Free energy of the Ising ferromagnet on the bilayer square lattice

The infinite bilayer square lattice has sites A and B in each cell (x,y). The bonds are A–A(1,0), A–A(0,1), A–B, B–B(1,0), B–B(0,1) and their translates, where a bare letter means cell 0. Each site has a spin + or −, and δᵢⱼ is 1 for equal spins and 0 otherwise. The Boltzmann weight has a factor (4/3)^δᵢⱼ for each bond. Up to a shift of the energy's zero, that is H = −ΣJσᵢσⱼ with βJ = 0.144. Z sums these weights on a box of N sites with free boundaries. Bound p = lim (ln Z)/N, which is −βf per site.

Bounds are rounded outwards (lower ones down, upper ones up). Gaps and percentages come from the printed numbers, unless stated otherwise.

The best product state found is uniform. By Gibbs–Bogoliubov, p is at least any state's entropy plus its mean log weight, here ln 2 + (5/4) ln(4/3), so p ≥ 1.0527.

Order the sites by y, then x, then letter, and write the weight as a product of one factor W per site, which depends on that site and on a few earlier ones, its shield. Summing over the last site turns its W into a number R(shield), and so on backwards, so each site multiplies Z by between min R and max R. Moving a positive factor from some sites in one W to their translates in another leaves p unchanged, and can make R more even. Each site is numbered 0, and its shield 1, 2, … is the first k of its list, but always includes those before the semicolon, with which it interacts.
A: A(−1,0), A(0,−1); B(−1,0), A(1,−1), B(0,−1), B(1,−1), A(2,−1), B(2,−1), A(3,−1), A(−2,0), B(3,−1), B(−2,0)
B: A, B(−1,0), B(0,−1); B(1,−1), B(2,−1), A(1,−1), A(−1,0), A(2,−1), B(3,−1), B(−2,0), A(3,−1), A(−2,0)
Shield states are listed up to reversing all spins.

With nothing moved, only the sites that interact with site 0 matter.
A: W = (4/3)^(δ₀₁ + δ₀₂), so R(++) = 16/9 + 1 = 25/9, R(+−) = 2×4/3 = 8/3.
B: W = (4/3)^(δ₀₁ + δ₀₂ + δ₀₃), so R(+++) = 64/27 + 1 = 91/27, R(++−) = R(+−+) = R(+−−) = 16/9 + 4/3 = 28/9.
Hence 8/3 × 28/9 ≤ e^(2p) ≤ 25/9 × 91/27, and 1.057 ≤ p ≤ 1.119.

At k = 4, move factors from 1,2 of A to 0,4 of A; 2,4 of A to 1,0 of A; 1,2 of B to 0,3 of A and 2,3 of B to 0,4 of B.
A: W = (4/3)^(δ₀₁ + δ₀₂) · (23/22)^(δ₀₃ + δ₀₄ − δ₁₂) · (79/78)^(δ₀₁ − δ₂₄), so R(++++) = 2.803, R(+++−) = 2.801, R(++−+) = 1.778 + 0.987 = 2.765, R(++−−) = 2.768, R(+−++) = 1.476 + 1.333 = 2.809, R(+−+−) = 2.770, R(+−−+) = 2.806, R(+−−−) = 2.772.
B: W = (4/3)^(δ₀₁ + δ₀₂ + δ₀₃) · (22/23)^(−δ₀₄ + δ₁₂ + δ₂₃), so R(++++) = 2.267 + 0.915 = 3.182, R(+++−) = 2.1687 + 0.9565 ≈ 3.125, R(++−+) = R(+−−−) = 1.778 + 1.275 = 3.053, R(++−−) = R(+−−+) = 1.7005 + 1.3333 ≈ 3.034, R(+−++) = 1.859 + 1.333 = 3.192, R(+−+−) = 1.778 + 1.394 = 3.172.
Hence, rounding outwards, 2.765 × 3.033 ≤ e^(2p) ≤ 2.810 × 3.192, and 1.063 ≤ p ≤ 1.097.

At k = 5, move factors from 1,2 of A to 0,4 of A; 2,4 of A to 1,0 of A; 1,3 of A to 1,0 of B; 1,2 of B to 0,3 of A; 1,3 of B to 0,5 of A and 2,3 of B to 0,4 of B.
A: W = (4/3)^(δ₀₁ + δ₀₂) · (47/45)^(δ₀₃ + δ₀₄ + δ₀₅ − δ₁₂) · (124/123)^(δ₀₁ − δ₂₄) · (91/92)^δ₁₃, so R(+++++) = 2.858, R(++++−) = 2.818, R(+++−+) = 2.841, R(+++−−) = 2.806, R(++−++) = 2.849, R(++−+−) = 2.814, R(++−−+) = 2.837, R(++−−−) = 2.807, R(+−+++) = 2.834, R(+−++−) = 2.828, R(+−+−+) = 2.805, R(+−+−−) = 1.3775 + 1.4271 ≈ 2.805, R(+−−++) = 1.466 + 1.393 = 2.859, R(+−−+−) = 2.858, R(+−−−+) = 2.835, R(+−−−−) = 2.840.
B: W = (4/3)^(δ₀₁ + δ₀₂ + δ₀₃) · (92/91)^δ₀₁ · (45/47)^(δ₁₂ + δ₁₃) · (61/59)^(δ₀₄ − δ₂₃), so R(+++++) = R(++++−) = 2.1968 + 0.8866 ≈ 3.083, R(+++−+) = R(+++−−) = 2.12478 + 0.91670 ≈ 3.041, R(++−−+) = R(++−−−) = R(+−+−+) = R(+−+−−) = 1.721 + 1.320 = 3.041, R(+−−++) = R(+−−+−) = 1.348 + 1.719 = 3.067, R(+−−−+) = R(+−−−−) = 1.304 + 1.778 = 3.082, and otherwise R = 3.056.
Hence, rounding outwards, 2.804 × 3.040 ≤ e^(2p) ≤ 2.859 × 3.084, and 1.071 ≤ p ≤ 1.089.

Next, arbitrary moved factors are optimized for each side separately, the lower one by a local search. The upper bound is then the Markov entropy decomposition, which replaces the entropy per site by that of a site given its shield. Gaps are relative to Δ = p − 1.0527, the gain over uniformly random states, which is 0.0268 at the midpoint of the best bounds.
k | shield states | p ≥ | p ≤ | gap/Δ | time
2 | 6 | 1.057 | 1.119 | 231% | 0.07 s
3 | 8 | 1.057 | 1.101 | 164% | 0.08 s
4 | 16 | 1.066 | 1.094 | 104% | 0.1 s
5 | 32 | 1.0752 | 1.0842 | 34% | 0.1 s
6 | 64 | 1.0774 | 1.0816 | 16% | 0.1 s
8 | 256 | 1.0789 | 1.0801 | 4.5% | 0.2 s
10 | 1,024 | 1.07918 | 1.07975 | 2.1% | 1 s
12 | 4,096 | 1.07936 | 1.07956 | 0.75% | 21 s

Adding B(0,−1) for A and B(2,−1) for B at k = 5 divides the gap by 3.1, while adding B(−1,0) for A at k = 3 removes 29% of it. The Bethe approximation, 1.07852, lies 3.1% of Δ below the best lower bound. At k = 8, the upper bound is 1.119 with nothing moved, no better with one-site factors and 1.0801 with pairs, as with all factors. Leaving one site that doesn't interact with site 0 out of a k = 8 shield raises the unrounded upper bound by these shares of Δ: for A, B(−1,0) 33%, A(1,−1) 32%, B(0,−1) 32%, B(1,−1) 9.3%, A(2,−1) 4.5%, B(2,−1) 1.3%; for B, B(1,−1) 32%, B(2,−1) 4.5%, A(1,−1) 4.8%, A(−1,0) 0.72%, A(2,−1) 1.3%.

The local distribution that attains the k = 12 upper bound has, uncertified, ⟨δᵢⱼ⟩ = 0.578, against 0.500 in the product state. With the weight (4/3)^(δᵢⱼ) changed to w^(δᵢⱼ), w = 200/153 gives p ≤ 1.05112 and w = 34/25 gives p ≤ 1.10832. As p is convex in ln w, with slope (5/2)⟨δᵢⱼ⟩, chords to p ≥ 1.07936 prove 0.570 ≤ ⟨δᵢⱼ⟩ ≤ 0.585, averaged over bonds. For the entropy s = p − (5/2)⟨δᵢⱼ⟩ ln(4/3) that means 0.658 ≤ s ≤ 0.670, out of ln 2 = 0.693.